Error bounds on the dipole moment μ_z of chlorosilane

Chlorosilane, H₃SiCl, has Si–Cl in that order along the threefold axis z, and one H in the yz plane. It has Si–H = 1.49 Å, Si–Cl = 2.08 Å and ∠HSiCl = 109°. Ĥ is the Coulomb Hamiltonian of 14 electrons (20 more are frozen) in 9 orbitals: 7a₁² 8a₁² 3e⁴ 9a₁² 4e⁴ of Hartree–Fock (RHF) in cc-pVDZ, and the lowest 2 of the 4 virtual combinations closest to the STO-3G space. Its rounded integrals define a finite-basis problem, not the continuum one. Energies are in mEh, with totals counted from E(RHF) = −750.222 Eh. The Fock levels are 7a₁ −1095 (90% on Cl), 8a₁ −733 (50% on Si), 3e −527 (41% on H), 9a₁ −526 (67% on Cl), 4e −450 (71% on Cl), 10a₁ 288 (67% on Si) and 11a₁ 426 (54% on Si). Percentages are uncertified weights of orbitals on sets of like atoms and, below, of vectors in excitations i → a of the RHF determinant (only the largest are listed).

ψ is the lowest of 302 ¹A′ states (in Cs), and A is the dipole moment μ_z, Σqz over all charges q, about the centre of nuclear charge (in D). Operators are projected on these states. Enclose ⟨A⟩ in ψ from the means E, a and standard deviations σ, Δ of Ĥ, A in trial states φ: the normalized Møller–Plesset wavefunctions through a given order. A sharp floor under the second level may be used. Bounds are rounded outwards. Widths are taken from the printed bounds; other table entries, intermediate steps and diagnostics use unrounded values.

As an exception, ratios quoted in the text come from the printed numbers. Bounds on sin θ and the margin after ± are rounded up, and the worst-case cos θ down.

The one-electron matrix of A has the rounded eigenvalues −7.59, −4.88 (×2), −2.92, 2.19, 6.48 (×2), 7.25, 7.82, and the frozen electrons add −4.11. Filling the unrounded ones from either end with 7 pairs gives A₋ = −14.4 ≤ A ≤ A₊ = 40.8. Shell by shell, RHF gives −4.113 (frozen electrons) − 2×4.252 (7a₁) + 2×4.292 (8a₁) + 4×3.032 (3e) − 2×2.039 (9a₁) − 4×1.432 (4e) ≈ −1.71. The determinant's Δ² = 2×3.67² (9a₁ → 10a₁) + 2×0.499² (8a₁ → 10a₁) + … ≈ 5.26², and its σ² = 150² is 20% 9a₁² → 10a₁², 11% 8a₁² → 11a₁² and 11% 3e 4e → 11a₁². The second ¹A′ level (90% 4e → 10a₁), rounded down, is β = 400. A verified Cholesky factorization of Ĥ − β plus a rank-one term proves that only ψ lies below it (this step needs the whole matrix, and is not timed below).

Write ψ = φ cos θ + χ sin θ, with χ ⊥ φ. Any admixture of levels above β adds to the spread of φ's energy, so (Temple, Eckart) tan θ ≤ σ/(β − E), which for order 1 is 37.89/(400 + 14.2): at worst, sin θ = 0.0912 and cos θ = 0.9958. If B ⪰ 0 has mean b in φ, Cauchy–Schwarz gives ⟨B⟩ ≥ ⟨ψ|B|φ⟩²/b ≥ (b cos θ − Δ sin θ)²/b for a positive bracket (Weinhold). Here a = −1.69 and Δ = 5.075. For B = A + 14.4 the bracket is 12.71×0.9958 − 5.075×0.0912 = 12.19, so ⟨A⟩ ≥ −14.4 + 12.19²/12.71 ≈ −3. For B = 40.8 − A the bracket is 42.49×0.9958 − 5.075×0.0912 = 41.85, so ⟨A⟩ ≤ 40.8 − 41.85²/42.49 ≈ −0.4. Without Δ, the bound a ± (A₊ − A₋) sin θ = −1.69 ± 5.03 is 4.4 times as wide.

The same steps for each trial state, with the milliseconds taken to find it, give:
φ | dimension | ms | E | σ | a | Δ | sin θ ≤ | lower | upper
RHF | 1 | <0.1 | 0.0 | 150 | −1.71 | 5.26 | 0.352 | −6.5 | 7.0
order 1 | 76 | 0.4 | −14.2 | 37.9 | −1.69 | 5.08 | 0.0912 | −2.7 | −0.4
order 2 | 302 | 0.7 | −15.2 | 12.5 | −1.61 | 5.05 | 0.0300 | −1.93 | −1.26
order 3 | 302 | 0.9 | −15.3 | 4.44 | −1.57 | 5.05 | 0.0107 | −1.69 | −1.45
order 4 | 302 | 1 | −15.3 | 1.62 | −1.556 | 5.05 | 0.00391 | −1.596 | −1.515
order 6 | 302 | 1 | −15.3 | 0.220 | −1.548 | 5.05 | 0.000531 | −1.554 | −1.542
order 8 | 302 | 2 | −15.3 | 0.0301 | −1.5465 | 5.05 | 7.26×10⁻⁵ | −1.5473 | −1.5458

The RHF value, −1.71086, is first excluded by order 3, and order 8 proves that correlation in this space raises ⟨A⟩ by 0.1635 to 0.1651 D. ⟨A⟩ is negative, as order 1 is the first to prove. The width at order 8 is 0.91% of 0.165, the distance from RHF's −1.711 to the uncertified true −1.546.

Diagonalization (uncertified) gives E₀ = −15.30 and ⟨A⟩ = −1.54640, and locates the slack. For some of the trial states, the table compares the bound on sin θ that an exact E₀ would allow with the true value, and then shows what the error χ is made of and how much it changes ⟨A⟩:
φ | E − E₀ | Eckart's √((E − E₀)/(β − E₀)) | true sin θ | χ | cosine of χ and (A − a)φ | linear term, sin 2θ ⟨χ, Aφ⟩ | ⟨A⟩ − a
order 1 | 1.1 | 0.053 | 0.032 | 74% doubles | 0.42 | 0.14 | 0.14
order 2 | 0.13 | 0.018 | 0.012 | 62% doubles | 0.53 | 0.063 | 0.063
order 3 | 0.018 | 0.0066 | 0.0044 | 57% doubles | 0.58 | 0.025 | 0.025
order 4 | 0.0024 | 0.0024 | 0.0016 | 54% doubles | 0.59 | 0.0097 | 0.0097
order 6 | 4.3×10⁻⁵ | 0.00033 | 0.00022 | 53% doubles | 0.57 | 0.0013 | 0.0013

At order 2, the bound on sin θ is 2.5 times the truth: it allows for an error only 415 above E₀, while the root-mean-square excitation is 1060.

With order 8's sin θ ≤ 7.26×10⁻⁵, other observables are bounded too:
observable | range | RHF | a | Δ | lower | upper
kinetic energy, ½Σp² over the 14 active electrons (in Eh) | [21.69, 31.69] | 24.3576 | 24.37343 | 1.48 | 24.37321 | 24.37364
quadrupole moment Θ_zz, ½Σq(3z² − r²) over all charges q, about the centre of nuclear charge (in ea₀²) | [−16.1, 18] | 0.3858 | 0.4033 | 5.80 | 0.4024 | 0.4042

Varying Si–Cl, with new orbitals, order 8 gives:
Si–Cl | β − E | σ | sin θ ≤ | range | a | Δ | lower | upper
1.80 Å | 564 | 0.0158 | 2.81×10⁻⁵ | [−12, 37.8] | −0.14397 | 4.44 | −0.14423 | −0.14372
2.08 Å | 415 | 0.0301 | 7.26×10⁻⁵ | [−14.4, 40.8] | −1.5465 | 5.05 | −1.5473 | −1.5458
2.40 Å | 281 | 0.0774 | 0.000276 | [−16.7, 44.6] | −2.9485 | 5.70 | −2.9517 | −2.9453
2.80 Å | 175 | 0.226 | 0.00129 | [−19.1, 49.8] | −4.358 | 6.50 | −4.375 | −4.341
3.30 Å | 105 | 0.636 | 0.00604 | [−21.6, 56.8] | −5.56 | 7.54 | −5.65 | −5.46

So ⟨A⟩ falls at each step from 1.80 Å to 3.30 Å.